Bounds on the Coulomb energies of Fe²⁴⁺ in its 2³P state

Fe²⁴⁺ has H = −½∇₁² − ½∇₂² − 26/r₁ − 26/r₂ + 1/r₁₂, in atomic units, in the continuum, with a fixed nucleus. ψ is its lowest ³P state of odd parity, 2³P. Enclose ⟨1/r₁ + 1/r₂⟩ and ⟨1/r₁₂⟩, using Hylleraas trial functions φ: exponentials times polynomials in r₁, r₂ and r₁₂, integrated in interval arithmetic. Bounds are rounded outwards. Widths are taken from the printed bounds; other table entries, intermediate steps and diagnostics use unrounded values.

Temple's L and the floor β are rounded down. The table's values of τ are rounded up.

Dropping the repulsion lowers every level, so the second ³P level of Fe²⁴⁺ is above the bare 1s3p energy, β = −338(1 + 1/9) = −3380/9 ≈ −375.56. The 286-term function has the energy U = −416.704730080 and variance 8.61×10⁻⁵, so Temple gives L = U − 8.61×10⁻⁵/41.15 ≈ −416.70473218.

φ = z₂ exp(−26r₁ − 12.5r₂) − (1 ↔ 2) has E ≈ −416.687538, so by Eckart its angle to the 2³P state has tan θ ≤ τ = √((E − L)/(β − E)) = √(0.017194/41.132) ≈ 0.02045. Expanding ⟨ψ|A|φ⟩ about either state shows that their means differ by at most τ(Δ + Δ_ψ), with Δ and Δ_ψ the standard deviations of A in φ and ψ. For A ≥ 0, Cauchy–Schwarz also gives Weinhold's ⟨A⟩ ≥ (a − τΔ)²/(a(1 + τ²)). By the virial theorem, ψ's kinetic energy is ⟨T⟩ ≤ −L = 416.71.

For A = 1/r₁ + 1/r₂, φ's direct term is 129/4 and its exchange term 0, so the mean is a ≈ 32.25, with Δ = 26.25. Hardy's inequality gives A² ≤ 16T, so with the lower bound found next Δ_ψ² ≤ 6667 − 31.17², and ⟨A⟩ ≤ 32.25 + 0.02045×(26.25 + 75.47) ≈ 34.4. From below, ⟨A⟩ ≥ (32.25 − 0.02045×26.25)²/(32.25×1.0004) ≈ 31.17.

For A = 1/r₁₂, φ's direct term is 6.087 and its exchange term −0.3993, so the mean is a ≈ 5.687, with Δ = 2.990. Hardy's inequality, for a function odd in the relative coordinate, gives A² ≤ 4T/9, so with the lower bound found next Δ_ψ² ≤ 185.2 − 5.563², and ⟨A⟩ ≤ 5.687 + 0.02045×(2.990 + 12.42) ≈ 6.003. From below, ⟨A⟩ ≥ (5.687 − 0.02045×2.990)²/(5.687×1.0004) ≈ 5.563.

Each row takes the same L, and all terms up to a total degree, with the exponents (26, 12.5) from degree 1 and (28.5, 15.5) from degree 6. The coefficients minimize E, but at degree 1 they are then rounded to two digits:
degree | terms | seconds | E − L | τ | ⟨1/r₁ + 1/r₂⟩ in φ | in ψ | ⟨1/r₁₂⟩ in φ | in ψ
0 | 1 | 0.63 (mostly shared set-up) | 0.0172 | 0.0205 | 32.25 | [31.1, 34.4] | 5.687 | [5.56, 6.01]
1 | 4 | 0.13 | 0.00233 | 0.00753 | 32.27 | [31.8, 33.1] | 5.725 | [5.67, 5.85]
2 | 10 | 0.22 | 0.000396 | 0.00311 | 32.27 | [32.11, 32.59] | 5.722 | [5.702, 5.770]
3 | 20 | 0.28 | 7.23×10⁻⁵ | 0.00133 | 32.27 | [32.20, 32.41] | 5.721 | [5.713, 5.742]
4 | 35 | 0.57 | 1.72×10⁻⁵ | 0.000646 | 32.274 | [32.240, 32.340] | 5.7210 | [5.717, 5.731]
6 | 84 | 2.6 | 2.39×10⁻⁶ | 0.000242 | 32.274 | [32.261, 32.299] | 5.7209 | [5.7195, 5.7247]
8 | 165 | 7.7 | 2.13×10⁻⁶ | 0.000228 | 32.274 | [32.262, 32.298] | 5.7209 | [5.7195, 5.7245]
10 | 286 | 23 | 2.09×10⁻⁶ | 0.000226 | 32.274 | [32.262, 32.298] | 5.7209 | [5.7195, 5.7245]

The last intervals are 0.11% and 0.087% of their middles wide. From degree 6 on, most of E − L is Temple's own gap U − L, so that only a better L would help much. The largest function's spreads are 26.2 and 3.00, against the bounds on Δ_ψ of 75.1 and 12.4. What follows uses the last row. The virial theorem also ties the two: 26⟨1/r₁ + 1/r₂⟩ = ⟨1/r₁₂⟩ − 2E₀. That puts ⟨1/r₁ + 1/r₂⟩, which is −dE₀/dZ, in [32.27419, 32.27439], 180 times narrower than the direct interval.